A one-dimensional complex ABC with contact forces

The real line holds one particle A of mass 4 and charge −1, one particle B of mass 4 and charge 1 and one particle C of mass 1 and charge 1. H = Σpᵢ²/2mᵢ + Σgᵢⱼδ(xᵢ − xⱼ) over three pairs (ħ = 1), with the charges' products g(AB) = −1, g(AC) = −1 and g(BC) = 1. Is ABC stable, and where is the bottom E of its spectrum?

Decimal bounds, including those on the margin of stability, are rounded outwards (lower ones down, upper ones up). Percentages come from the printed bounds.

A pair of reduced mass μ has the cusp exp(−κ|x|), with κ = −μg: κ(AB) = 1 × 2 = 2, κ(AC) = 1 × 4/5 = 4/5 and κ(BC) = −1 × 4/5 = −4/5. So AB is bound at −½ × 2 × 1 = −1 and AC is bound at −½ × 4/5 × 1 = −2/5.

Hall–Post: the internal kinetic energy is the sum of the pairs' relative ones with weights (mᵢ + mⱼ)/9, and each weight divides that pair's energy. Dropping the BC repulsion leaves E ≥ −1/(8/9) − (2/5)/(5/9) = −369/200 = −1.8450.

Barta: E is at least the least Hψ/ψ of any positive ψ. The product ψ of the three cusps cancels every δ, and decays in each gap at the rate a = Σκ of the pairs spanning it. With vᵢ = −∂ᵢ ln ψ/mᵢ, the three orderings up to reflection have
ordering | a | v | Hψ/ψ = −Σ½mv²
ABC | 14/5, 0 | −7/10, 7/10, 0 | −49/50 − 49/50 = −49/25
ACB | 14/5, 6/5 | −7/10, 8/5, 3/10 | −49/50 − 32/25 − 9/50 = −61/25
BAC | 6/5, 0 | −3/10, 3/10, 0 | −9/50 − 9/50 = −9/25
The least value, in ACB, proves E ≥ −61/25 = −2.4400. The rate between C and AB is 0, so ψ is not normalizable and is no trial state.

The v need not be a gradient. Squaring ∂ᵢ + mᵢvᵢ proves E ≥ −max Σ½mv² whenever the separation speeds of two neighbours, before and after their exchange, add up to at least −2g: 2 for AB, 2 for AC and −2 for BC. The optimum rounds to this, with v reversed and negated in mirror images.
ordering | v | Σ½mv²
ABC | −0.54, 0.53, 0 | 1.145
ACB | −0.34, 1.35, 0 | 1.14245
BAC | −0.55, 0.38, 0.69 | 1.13185
In ABC, for instance, AB has 1.07 + 0.93 = 2 with BAC and BC has −0.53 − 1.35 = −1.88 with ACB. Hence E ≥ −1.145.

For an upper bound, let the rate in a gap depend freely on the two groups that it separates: a = 2.3 for A–BC, 1.8 for B–AC and 0.17 for C–AB.
ordering | probability, rounded to sum to 1 | v | Σ½mv² | contacts Σga
ABC | 0.4216 | −0.575, 0.5325, 0.17 | 1.243 | −2.3 + 0.17 = −2.13
ACB | 0.0398 | −0.575, 0.5, 0.45 | 1.191 | −2.3 + 1.8 = −0.5
BAC | 0.5386 | −0.45, 0.4075, 0.17 | 0.7516 | −1.8 − 0.17 = −1.97
The unrounded entries give E ≤ −1.0027, and sums of 3, 8 and 24 such functions give −1.0174, −1.0330 and −1.0345 (0.32 s).

Against E ≤ −1.0345, relative gaps are 78% for Hall–Post, 136% for Barta and 10% for the unrounded v, whose bound is −1.1393 (5 ms). Dropping the BC repulsion lowers that to −1.431. Uncertified, the optimum's multipliers (and the trial state) give probability 0.392 (0.500) to BAC, 0.407 (0.438) to ABC and 0.201 (0.062) to ACB, while ⟨δ⟩ is 1.74 (1.93) for AB, 0.54 (0.30) for AC and under 0.01 (0.16) for BC.

Thresholds are −1 for C + AB, −2/5 for B + AC and 0 for A + BC. So ABC is stable, by at least 0.0345 and at most 0.1393, against C + AB.